Width of the first band of the optical superlattice 2.5 cos 2x + 2.5 cos 4x + 4 cos 6x

An atom on the infinite line has H = −d²/dx² + V with V = 2.5 cos 2x + 2.5 cos 4x + 4 cos 6x, of period π, in recoil units. Bound the width of band 1, counting the lowest as 1.

Bounds are rounded outwards (lower ones down, upper ones up). Percentages, and bounds on the width for this V, come from the printed numbers.

V is even, so by Floquet theory gap n lies between the levels aₙ and bₙ that grow out of cos nx and sin nx. Band 1 runs from a₀ to min(a₁, b₁), and bounding all three as below shows that these are a₀ and b₁. Subdividing the period proves V ≥ v = −4.53, against −9 from the amplitudes alone.

a₀ is the lowest level among 1, cos 2x, cos 4x, …, where
V × 1 = 2.5 cos 2x + 2.5 cos 4x + 4 cos 6x
V cos 2x = 1.25 + 1.25 cos 2x + 3.25 cos 4x + 1.25 cos 6x + 2 cos 8x
V cos 4x = 1.25 + 3.25 cos 2x + 1.25 cos 6x + 1.25 cos 8x + 2 cos 10x
V cos 6x = 2 + 1.25 cos 2x + 1.25 cos 4x + 1.25 cos 8x + 1.25 cos 10x + 2 cos 12x
Twice the mean of f(H − E)g, for f and g up to cos 6x, is the matrix

  [−2E, 2.5, 2.5, 4]
  [2.5, 5.25 − E, 3.25, 1.25]
  [2.5, 3.25, 16 − E, 1.25]
  [4, 1.25, 1.25, 36 − E]

At E = −0.728 its pivots in Gaussian elimination (exact in sign) are 1.46, 1.69, 11.8 and −0.00172. As one is negative, min–max gives a₀ < −0.728. On the omitted waves H − E ≥ q² + v − E, where q ≥ 8 is the wave number. So the Schur complement is at least the matrix minus Σ uuᵀ/(q² + v − E), with u each wave's column of couplings. For the lower bound take E = −0.7352:

omitted | u | denominator
cos 8x | (0, 2, 1.25, 1.25) | 64 − 4.53 + 0.7352 = 60.2052
cos 10x | (0, 0, 2, 1.25) | 100 − 4.53 + 0.7352 = 96.2052
cos 12x | (0, 0, 0, 2) | 144 − 4.53 + 0.7352 = 140.2052

The entries that change are
(2, 2): 5.9852 − 4/60.2052 ≈ 5.9187606
(2, 3): 3.25 − 2.5/60.2052 ≈ 3.2084753
(2, 4): 1.25 − 2.5/60.2052 ≈ 1.2084753
(3, 3): 16.7352 − 1.5625/60.2052 − 4/96.2052 ≈ 16.6676693
(3, 4): 1.25 − 1.5625/60.2052 − 2.5/96.2052 ≈ 1.1980610
(4, 4): 36.7352 − 1.5625/60.2052 − 1.5625/96.2052 − 4/140.2052 ≈ 36.6644762

The pivots become 1.47, 1.67, 11.8 and 0.00356. As none is negative, a₀ ≥ −0.7352.

b₁ is the lowest level among sin x, sin 3x, sin 5x, …, where
V sin x = −1.25 sin x − 0.75 sin 5x + 2 sin 7x
V sin 3x = −2 sin 3x + 1.25 sin 5x + 1.25 sin 7x + 2 sin 9x
V sin 5x = −0.75 sin x + 1.25 sin 3x + 1.25 sin 7x + 1.25 sin 9x + 2 sin 11x
V sin 7x = 2 sin x + 1.25 sin 3x + 1.25 sin 5x + 1.25 sin 9x + 1.25 sin 11x + 2 sin 13x
Up to sin 7x the matrix is

  [−0.25 − E, 0, −0.75, 2]
  [0, 7 − E, 1.25, 1.25]
  [−0.75, 1.25, 25 − E, 1.25]
  [2, 1.25, 1.25, 49 − E]

At E = −0.3563 its pivots are 0.106, 7.36, 19.9 and −0.0448. As one is negative, b₁ < −0.3563. For the lower bound take E = −0.3565:

omitted | u | denominator
sin 9x | (0, 2, 1.25, 1.25) | 81 − 4.53 + 0.3565 = 76.8265
sin 11x | (0, 0, 2, 1.25) | 121 − 4.53 + 0.3565 = 116.8265
sin 13x | (0, 0, 0, 2) | 169 − 4.53 + 0.3565 = 164.8265

The entries that change are
(2, 2): 7.3565 − 4/76.8265 ≈ 7.30443
(2, 3): 1.25 − 2.5/76.8265 ≈ 1.21746
(2, 4): 1.25 − 2.5/76.8265 ≈ 1.21746
(3, 3): 25.3565 − 1.5625/76.8265 − 4/116.8265 ≈ 25.30192
(3, 4): 1.25 − 1.5625/76.8265 − 2.5/116.8265 ≈ 1.20826
(4, 4): 49.3565 − 1.5625/76.8265 − 1.5625/116.8265 − 4/164.8265 ≈ 49.29852

The pivots become 0.107, 7.30, 19.8 and 0.0468. As none is negative, b₁ ≥ −0.3565.

So 0.3715 ≤ b₁ − a₀ ≤ 0.3789. With other numbers of waves in each sector:

waves | a₀ | b₁ | uncertainty/width | time
1 | [−2.3, 0.1] | [−0.37, −0.24] | 669% | 2 ms
2 | [−0.79, −0.53] | [−0.37, −0.24] | 103% | 2 ms
3 | [−0.76, −0.57] | [−0.365, −0.272] | 75% | 2 ms
4 | [−0.7352, −0.7280] | [−0.356421, −0.356376] | 1.9% | 2 ms
5 | [−0.73465, −0.73425] | [−0.356420, −0.356377] | 0.12% | 2 ms
6 | [−0.734630, −0.734533] | [−0.356420, −0.356378] | 0.037% | 2 ms
7 | [−0.7346273, −0.7346244] | [−0.35641884, −0.35641883] | 0.00077% | 2 ms

The width therefore lies in [0.37820556, 0.37820847], about 38% of the free value 1 − 0. Against b₁ ≈ −0.356418836 (from a more precise calculation), the upper bound from four waves, −0.356376450, is 0.000042386 too high and the lower one, −0.356420027, is 0.000001191 too low. Using the smallest denominator throughout would leave it 0.000049264 too low. Aronszajn's projection of V − v on the same waves leaves it 0.000000779 too low.

A band's Wannier function is centred on x = 0 if its two edges have the same parity, and on π/2 otherwise (Kohn, Zak). Certified with up to 24 waves, and rounded outwards:

band | bottom | top | centre
1 | a₀ ≥ −0.74 | b₁ ≤ −0.35 | π/2
2 | a₁ ≥ 1.19 | b₂ ≤ 2.59 | π/2
3 | a₂ ≥ 4.53 | b₃ ≤ 6.84 | π/2

Changing one amplitude:

amplitude of cos 6x | width of band 1
−4 | [0.283, 0.284]
0 | [0.341, 0.342]
2 | [0.363, 0.364]
4 | [0.378, 0.379]
8 | [0.385, 0.386]
12 | [0.365, 0.366]